Is the CCSD density matrix that of any state? Cyclic CH₃BS with B–S at 2.1 Å, (8e, 8o)

The model geometry is Cs, with these bond lengths in Å: C–S 1.87; B–C 1.54; B–S 1.74; C–H1, C–H2 1.09; B–H3 1.19. Angles: H1–C–B 121°, H3–B–C 149°. Dihedrals: H1–C–B–S −102°, S–C–B–H3 180°. From there B–S is set to 2.1 Å, with the other exactly given coordinates fixed. H is the Coulomb Hamiltonian of 8 electrons in the 8 natural orbitals of a ¹A′ CASSCF/cc-pVDZ solution, with 11 inner orbitals (10 a′, 1 a″) kept full. This finite model is defined by its integrals in double precision, and its lower bounds say nothing about the continuum.

Orbitals (Cs labels; main atomic weights):
1 (a′): σ(C–H); H1/H2 1s 43%, C 2p 30%
2 (a″): σ(C–H); C 2p 47%, H1/H2 1s 28%
3 (a″): mixed; S 3p 72%, H1/H2 1s 15%
4 (a′): σ(B–S); S 3p 65%, B 2p 24%
5 (a′): σ*(B–S); B 2p 41%, S 3p 29%, non-valence 11%
6 (a″): mixed; B 2p 45%, H1/H2 1s 14%, non-valence 30%
7 (a′): σ*(C–H); H1/H2 1s 53%, C 2s 26%
8 (a″): σ*(C–H); H1/H2 1s 42%, C 2p 35%, non-valence 13%

The determinant Φ with occupations |22220000⟩ lies at −461.7794 hartree. E is H's lowest singlet eigenvalue, in millihartree (mEh) from there, and −E will be called the correlation energy. Which positivity conditions do the CCSD moments break, and does that take the CCSD energy below E?

Energy bounds are rounded outwards (lower ones down, upper ones up), and the Hartree–Fock, MP2, CCSD and CCSD(T) energies towards E. The bounds' gaps, and the percentages that follow, come from the printed numbers.

⟨H⟩ is linear in the one- and two-electron density matrices (the moments), so its minimum under conditions that every state obeys is a lower bound, here certified in interval arithmetic. The minimizing moments are called the optimum. With annihilators a, occupations n = a†a and their total N, ⟨B†B⟩ ≥ 0 for any linear combination B of monomials aa (D), a†a† (Q) or a†a (G). For aaa (T1) or a†aa (T2), the three-electron terms cancel in ⟨B†B + BB†⟩ ≥ 0. The moments are spin-invariant, and obey the sum rules ⟨X(N − 8)⟩ = ⟨XS_z⟩ = 0 for X = 1 or a†a.

Full CI (900 ¹A′ functions) gives a state Ψ with the leading weights |22220000⟩ 0.946, |22202000⟩ 0.017, |22111100⟩ 0.0083, |11220011⟩ 0.0042, |02220020⟩ 0.0036, |21211100⟩ 0.0029. Ψ proves E ≤ −72.136 and is numerically exact, so a lower bound's gap to that is its own slack. MP2, CCSD (iterated from the CISD amplitudes) and CCSD(T) are floating-point values for the same H, on the restricted Hartree–Fock solution that Φ relaxes to. Its HOMO–LUMO gap is 0.59 hartree. In mEh from Φ, it lies at −0.269, MP2 at −53.048, CCSD at −71.544 and CCSD(T) at −71.959.

The CCSD moments are symmetrized matrix elements between its left (Λ) and right states. They obey the sum rules and give its energy, but since the two states differ, squares need not be positive. Like the optima, they are uncertified. In this selection, n with no arrow counts both spins, and S is an orbital's spin.
rounded mean of | Ψ | CCSD | DQG+T1+T2 | DQG
n₁ | 1.983 | 1.983 | 1.983 | 1.981
n₂ | 1.981 | 1.982 | 1.981 | 1.980
n₃ | 1.977 | 1.978 | 1.976 | 1.972
n₄ | 1.948 | 1.949 | 1.948 | 1.946
n₅ | 0.049 | 0.048 | 0.049 | 0.054
n₆ | 0.026 | 0.025 | 0.026 | 0.029
n₇ | 0.019 | 0.019 | 0.019 | 0.020
n₈ | 0.017 | 0.016 | 0.017 | 0.019
a†₅↑a†₅↓a₄↓a₄↑ | −0.131 | −0.130 | −0.131 | −0.135
a†₇↑a†₇↓a₁↓a₁↑ | −0.061 | −0.061 | −0.061 | −0.071
a†₆↑a†₆↓a₃↓a₃↑ | −0.051 | −0.050 | −0.052 | −0.072
S₄·S₅ | −0.009 | −0.009 | −0.009 | −0.009
S₃·S₆ | −0.006 | −0.006 | −0.006 | −0.006

An eigenvalue is the least value of a condition's mean square over B with coefficients of norm 1. For the CCSD moments:
condition | eigenvalue | its operator B
D | −0.00005 | 0.66 a₆↓a₅↑ − 0.66 a₆↑a₅↓ + 0.23 a₈↓a₅↑ − 0.23 a₈↑a₅↓ + …
Q | −0.00006 | 0.74 a†₃↑a†₃↓ + 0.42 a†₂↑a†₃↓ − 0.42 a†₂↓a†₃↑ + 0.24 a†₂↑a†₂↓ − 0.19 a†₄↑a†₄↓ + …
G | −0.00006 | 0.72 a†₃↑a₅↓ − 0.51 a†₄↑a₆↓ + 0.41 a†₂↑a₅↓ − 0.20 a†₄↑a₈↓ + …
T1 | above −10⁻⁵ | –
T2 | −0.00018 | 0.46 n₅↑a₄↑ + 0.40 n₅↓a₄↑ − 0.30 a†₆↑a₅↑a₃↑ − 0.25 a†₆↓a₅↑a₃↓ + 0.22 n₆↑a₄↑ + …

CCSD violates D, for example on orbitals 2 [σ(C–H)], 3 [mixed], 4 [σ(B–S)], 5 [σ*(B–S)] and 6 [mixed]. Take B₁ = a₄↑a₂↑, B₂ = a₄↑a₃↑ and B₃ = a₆↑a₅↑.
rounded mean of | Ψ | CCSD
B₁†B₁ = n₂↑n₄↑ | 0.965463 | 0.966078
B₂†B₂ = n₃↑n₄↑ | 0.964685 | 0.965535
B₃†B₃ = n₅↑n₆↑ | 0.002848 | 0.002288
B₁†B₂ = n₄↑a†₂↑a₃↑ | 0.001185 | 0.001341
B₁†B₃ = a†₂↑a†₄↑a₆↑a₅↑ | −0.025128 | −0.024431
B₂†B₃ = a†₃↑a†₄↑a₆↑a₅↑ | −0.042062 | −0.040564
For B = 2B₁ + 3B₂ + 70B₃, the last column gives ⟨B†B⟩ = 4×0.966078 + 9×0.965535 + 4900×0.002288 + 12×0.001341 − 280×0.024431 − 420×0.040564 = −0.096141, against 1.811557 in Ψ.

CCSD violates Q, for example on orbitals 3 [mixed], 4 [σ(B–S)], 5 [σ*(B–S)], 6 [mixed] and 8 [σ*(C–H)]. Take B₁ = a†₅↑a†₈↑, B₂ = a†₅↑a†₆↑ and B₃ = a†₃↑a†₄↑.
rounded mean of | Ψ | CCSD
B₁†B₁ = (1−n₅↑)(1−n₈↑) = 1 − n₅↑ − n₈↑ + n₅↑n₈↑ | 0.967439 | 0.968036
B₂†B₂ = (1−n₅↑)(1−n₆↑) = 1 − n₅↑ − n₆↑ + n₅↑n₆↑ | 0.965077 | 0.965961
B₃†B₃ = (1−n₃↑)(1−n₄↑) = 1 − n₃↑ − n₄↑ + n₃↑n₄↑ | 0.002385 | 0.001872
B₁†B₂ = −(1 − n₅↑)a†₆↑a₈↑ | 0.000743 | 0.000852
B₁†B₃ = a₈↑a₅↑a†₃↑a†₄↑ = a†₃↑a†₄↑a₈↑a₅↑ | −0.014206 | −0.013836
B₂†B₃ = a₆↑a₅↑a†₃↑a†₄↑ = a†₃↑a†₄↑a₆↑a₅↑ | −0.042062 | −0.040564
For B = B₁ + 3B₂ + 67B₃, the last column gives ⟨B†B⟩ = 0.968036 + 9×0.965961 + 4489×0.001872 + 6×0.000852 − 134×0.013836 − 402×0.040564 = −0.090547, against 1.551327 in Ψ.

CCSD violates G, for example on orbitals 3 [mixed], 4 [σ(B–S)], 5 [σ*(B–S)] and 6 [mixed]. Take B₁ = a†₅↑a₄↓, B₂ = a†₄↑a₅↓ and B₃ = a†₃↑a₆↓.
rounded mean of | Ψ | CCSD
B₁†B₁ = n₄↓(1−n₅↑) = n₄↓ − n₄↓n₅↑ | 0.967253 | 0.968270
B₂†B₂ = (1−n₄↑)n₅↓ = n₅↓ − n₄↑n₅↓ | 0.018044 | 0.017588
B₃†B₃ = (1−n₃↑)n₆↓ = n₆↓ − n₃↑n₆↓ | 0.003771 | 0.003429
B₁†B₂ = a†₄↓a₅↑a†₄↑a₅↓ = −a†₄↑a†₄↓a₅↓a₅↑ | 0.130654 | 0.130361
B₁†B₃ = a†₄↓a₅↑a†₃↑a₆↓ = −a†₃↑a†₄↓a₆↓a₅↑ | −0.006582 | −0.006864
B₂†B₃ = a†₅↓a₄↑a†₃↑a₆↓ = −a†₃↑a†₅↓a₆↓a₄↑ | −0.001313 | −0.001377
For B = 2B₁ − 15B₂ − 2B₃, the last column gives ⟨B†B⟩ = 4×0.968270 + 225×0.017588 + 4×0.003429 − 60×0.130361 + 8×0.006864 − 60×0.001377 = −0.005272, against 0.078632 in Ψ.

The lower bounds L are:
conditions | L | gap over −E | seconds
DQ | −224.532 | 211% | 0.1
DQG | −76.296 | 5.8% | 0.2
DQG+T1 | −73.324 | 1.6% | 0.5
DQG+T1+T2 | −72.208 | 0.10% | 4.0
Each comes with an identity ⟨H⟩ − L = a sum of squares, which holds for any moments that obey the sum rules. Split by condition, the certificates found give, in mEh:
certificate | moments | D | Q | G | T1 | T2 | rounding | ⟨H⟩ − L
DQ | Ψ | 76.499 | 75.897 | – | – | – | 0.000 | 152.396
DQ | CCSD | 76.224 | 76.764 | – | – | – | 0.000 | 152.988
DQG | Ψ | 0.410 | 0.474 | 3.275 | – | – | 0.001 | 4.160
DQG | CCSD | 0.440 | 0.511 | 3.800 | – | – | 0.001 | 4.752
DQG+T1 | Ψ | 0.031 | 0.023 | 0.764 | 0.369 | – | 0.001 | 1.188
DQG+T1 | CCSD | 0.032 | 0.021 | 1.332 | 0.394 | – | 0.001 | 1.780
DQG+T1+T2 | Ψ | 0.000 | 0.000 | 0.013 | 0.002 | 0.056 | 0.001 | 0.072
DQG+T1+T2 | CCSD | 0.001 | 0.000 | 0.031 | 0.003 | 0.627 | 0.002 | 0.664

CCSD is at least 0.592 mEh above E (about 0.82% of −E), although no state has its moments. CCSD(T) is at least 0.177 mEh above E (about 0.25% of −E). MP2 is at least 19.088 mEh above E (about 26% of −E).